The one-dimensional soft-Coulomb model of He₂⁺

Three electrons on a continuous line repel by w(r) = 1/√(r² + 2.25), in atomic units. Fixed nuclei of charges 2 and 2 at x = −0.75 and 0.75 attract each with v(x) = −2/√((x + 0.75)² + 2.25) − 2/√((x − 0.75)² + 2.25). E is the lowest doublet, and E′ the lowest quartet. Nuclear repulsion is not included.

Bounds, including those on v, orbital energies and Onsager's cost, are rounded outwards (lower ones down, upper ones up). Gaps and the percentage recovered come from the printed numbers.

Cutting the line at ±14 with Neumann conditions can only lower E, and v ≥ −0.285 outside. With one, two or three electrons out there, their repulsion dropped and the rest bounded as below, the energy is at least −3.621 − 0.285 = −3.906, −2.078 − 2 × 0.285 = −2.648 or −3 × 0.285 = −0.855. So a lower bound for |x| < 14 holds on the whole line, up to −3.906.

At the nuclei, v(0.75) = −2/√4.5 − 4/3 = −2.276. Inside the cuts, orbitals 1 to 8 have energies of at least −2.078, −1.506, −1.075, −0.792, −0.601, −0.470, −0.379, −0.320. Dropping w gives E ≥ −2 × 2.078 − 1.506 = −5.662.

Onsager: w is positive definite, so the three electrons with countercharges 1.3 and 1.3 at −0.75 and 0.75 have energy ≥ 0, self-terms included. In place of their repulsion, v becomes −0.7/√((x + 0.75)² + 2.25) − 0.7/√((x − 0.75)² + 2.25), at a cost of ½(3 + 1.3² + 1.3²)w(0) + 1.69w(1.5) ≤ 2.924. The new levels inside the cuts give E ≥ −2 × 0.663 − 0.378 − 2.924 = −4.628, recovering 77% of w's effect (about 1.35).

A preliminary trial state gives E ≤ −4.3. Bazley's inequality w ≥ P[P(w + c)⁻¹P]⁻¹P − c holds for any projection P and shift c > 0. If P keeps the orbital products with energy under the cutoff −4.3 + 3c, all others stay at or above −4.3, and a finite matrix gives the bound. Projected singly, the pairs in the orbitals (1,1,2), even or odd under exchange, would trade means for harmonic means:
pair | number | ⟨w⟩ | 1/⟨1/(w + 0.02)⟩ − 0.02
(1,1) even | 1 | 0.546 | 0.519
(1,2) odd | 1.5 | 0.463 − 0.065 ≈ 0.398 | 0.370
(1,2) even | 0.5 | 0.463 + 0.065 ≈ 0.528 | 0.494
First order is about −5.662 + 0.546 + 1.5 × 0.398 + 0.5 × 0.528 ≈ −4.255. The cutoff −4.24 keeps 15 doublets and gives −4.322. The best trial state's main configurations in the first eight orbitals have these uncertified weights.
orbitals | energy | in that matrix's lowest state | in the best trial state (hard-wall orbitals)
(1,1,2) | −2 × 2.078 − 1.506 = −5.662 | 0.9330 | 0.9244
(1,1,4) | −2 × 2.078 − 0.792 = −4.948 | 0.0407 | 0.0440
(1,2,3) | −2.078 − 1.506 − 1.075 = −4.659 | 0.0254 | 0.0293
(1,1,6) | −2 × 2.078 − 0.470 = −4.626 | 0.0007 | 0.0008
(1,2,5) | −2.078 − 1.506 − 0.601 = −4.185 | left out | 0.0004
(2,2,4) | −2 × 1.506 − 0.792 = −3.804 | left out | 0.0002
(1,1,8) | −2 × 2.078 − 0.320 = −4.476 | 0.0001 | 0.0002
all others | – | 0.0001 | 0.0007

Rayleigh–Ritz with walls at ±14 gives upper bounds, and gaps are relative to w's effect, 1.35.
c | cutoff | Neumann states | lower | upper | gap | time
0.02 | −4.24 | 15 | −4.322 | −4.308 | 1.0% | 90 ms
0.2 | −3.7 | 37 | −4.3141 | −4.3093 | 0.36% | 0.13 s
0.5 | −2.8 | 134 | −4.3110 | −4.3099 | 0.081% | 0.17 s
1 | −1.3 | 652 | −4.31028 | −4.31011 | 0.013% | 0.75 s
So −4.31028 ≤ E ≤ −4.31011. The trial state has ⟨Σw⟩ ≈ 1.29 and largest natural occupations 1.990, 0.999, 0.009, 0.001, with 1.50 and 1.50 electrons nearest to x = −0.75 and 0.75.

The same method encloses the other state.
state | bound without w (inside the cuts) | main orbitals and weight | lower | upper | minus E
lowest quartet | −4.659 | (1,2,3), 88% | −3.651763 | −3.651719 | [0.658347, 0.658561]

Moving the two nuclei gives:
distance | nuclear repulsion | that plus E | E′ − E
0.5 | 4w(0.5) = 2.5298 | [−1.98309, −1.98287] | [0.76865, 0.76911]
1 | 4w(1) = 2.2188 | [−2.21236, −2.21215] | [0.72373, 0.72416]
1.5 | 4w(1.5) = 1.885618 | [−2.42467, −2.42449] | [0.658347, 0.658561]
2 | 4w(2) = 1.6000 | [−2.56728, −2.56690] | [0.58239, 0.58295]
3 | 4w(3) = 1.1926 | [−2.67892, −2.67866] | [0.43520, 0.43560]
The total falls at each step outwards.